Four spin-½ fermions on Haldane's sphere at 2l = 5 with Gaussian repulsion, total spin 0

N = 4 spin-½ fermions share the 6 orbitals of one Landau level on a sphere, a finite shell with l = 5/2. That is the value 2l = (3/2) N − 1 of the singlet ν = 2/3 state. With n_m the number of pairs of angular momentum 2l − m (spin triplets for odd m, singlets otherwise), and Haldane's pseudopotentials V_m as coefficients,
H = 0.42 n₀ + 0.183 n₁ + 0.084 n₂ + 0.042 n₃ + 0.024 n₄ + 0.018 n₅.
These are the rounded values for exp(−r²/2) in the n = 0 Landau level, with r the chord in magnetic lengths ℓ and radius √(5/2). There is no neutralizing background. Bound the lowest energy E with total spin S = 0.

After allowing for any numerical error, bounds are rounded outwards (lower ones down, upper ones up), and the certificate's constant down. Gaps come from the printed numbers.

The 6 numbers n_m ≥ 0 sum to 6, of which S(S + 1)/2 + 3N(N − 2)/8 = 3 are triplets. Spread evenly over the pair states they give 1.1293, the mean energy of all 105 states with S = S_z = 0. The best S = 0 vector in 29 occupation states (9 ms) gives E ≤ 0.5643. Gaps to the upper bound are given as shares of the 0.5650 gained below that mean.

Minimizing ⟨H⟩ over mean n_m, under conditions that every state obeys, bounds E from below. The rank-k density multipole has the square G_k = 4 + 2 Σ R_k(m) n_m ≥ 0, where the 6j symbol in R_k(m) = 6(−1)^m{5/2 5/2 5−m; 5/2 5/2 k} makes it a polynomial in x = (5 − m)(6 − m)/17.5 − 1: R₁ = x, R₂ = (105 x² + 6 x − 35)/64. The spin density gives G′_k = 12 + 2 (Σ_triplet − 3 Σ_singlet) R_k n_m ≥ 0.
With G₁ alone, the minimum 0.5391 has n₁ = 8/7, n₂ = 3 and n₃ = 13/7, where R₁ ≈ 0.143, −0.314, −0.657 and G₁ = 0.
Each row gives the bound, and the multipole that its minimum violates most (relative to its constant term), both from unrounded n_m.
conditions | E ≥ | gap | worst multipole | time
G_k, k ≤ 1 | 0.5391 | 4.5% | all ≥ 0 | <1 ms
all G_k, G′_k | 0.5391 | 4.5% | all ≥ 0 | <1 ms
Onsager's choice, subtracting the potential's own multipole expansion, gives 0.4498 (gap 20%).

A rounded certificate for the full linear program subtracts
0.088 G₁ + 0.018 (triplets − 3)
from H, leaving the constant −0.29800 and pair energies ≥ 0.13931. So E ≥ 6·0.13931 − 0.29800 ≥ 0.5378. The best trial state's excess of 0.0265 over that sits, by unrounded values, in n₅ (59%), n₄ (34%) and n₁ (3%), with the other 4% in smaller terms. The unrounded certificate, which isn't printed, proves the stronger 0.5391.

For cubic O, O†O + OO† has no three-body part, so it constrains the n_m too. Its positivity for O = a†a†a† (T1: 10 blocks up to 2×2, 10 ms) leaves the bound as it is. Adding O = a†a†a (T2: 15 blocks up to 6×6, 30 ms) gives 0.5561 (gap 1.5%). In all, 0.5561 ≤ E ≤ 0.5643, with the lower bound from the run with T2, whose own certificate isn't printed.

The mean n_m at each optimum, and the structure factor from all the unrounded n_m (uncertified):
m | x | spread evenly | linear program | + T1, T2 | best trial
0 | 0.71 | 1.57 | 0 | 0.00 | 0.004
1 | 0.14 | 1.80 | 1.14 | 1.44 | 1.48
2 | −0.31 | 1.00 | 3.00 | 2.60 | 2.77
3 | −0.66 | 1.00 | 1.86 | 1.54 | 1.10
4 | −0.89 | 0.43 | 0 | 0.40 | 0.22
5 | −1.00 | 0.20 | 0 | 0.02 | 0.42
G_k/4 for k = 1, …, 5, linear program: 0, 0.19, 1.69, 1.12, 0.83.
+ T1, T2: 0.00, 0.32, 1.41, 1.06, 0.99.
Best trial: 0.00, 0.40, 1.17, 1.42, 0.82.

The same conditions, spin by spin:
S | E ≥ | E ≤
0 | 0.5561 | 0.5643
1 | 0.5650 | 0.6113
2 | 0.6054 | 0.6431
So the ground state has S = 0. A Zeeman term −B S_z forces S = 2 when B > 0.0781, and can't when 0 ≤ B < 0.0205.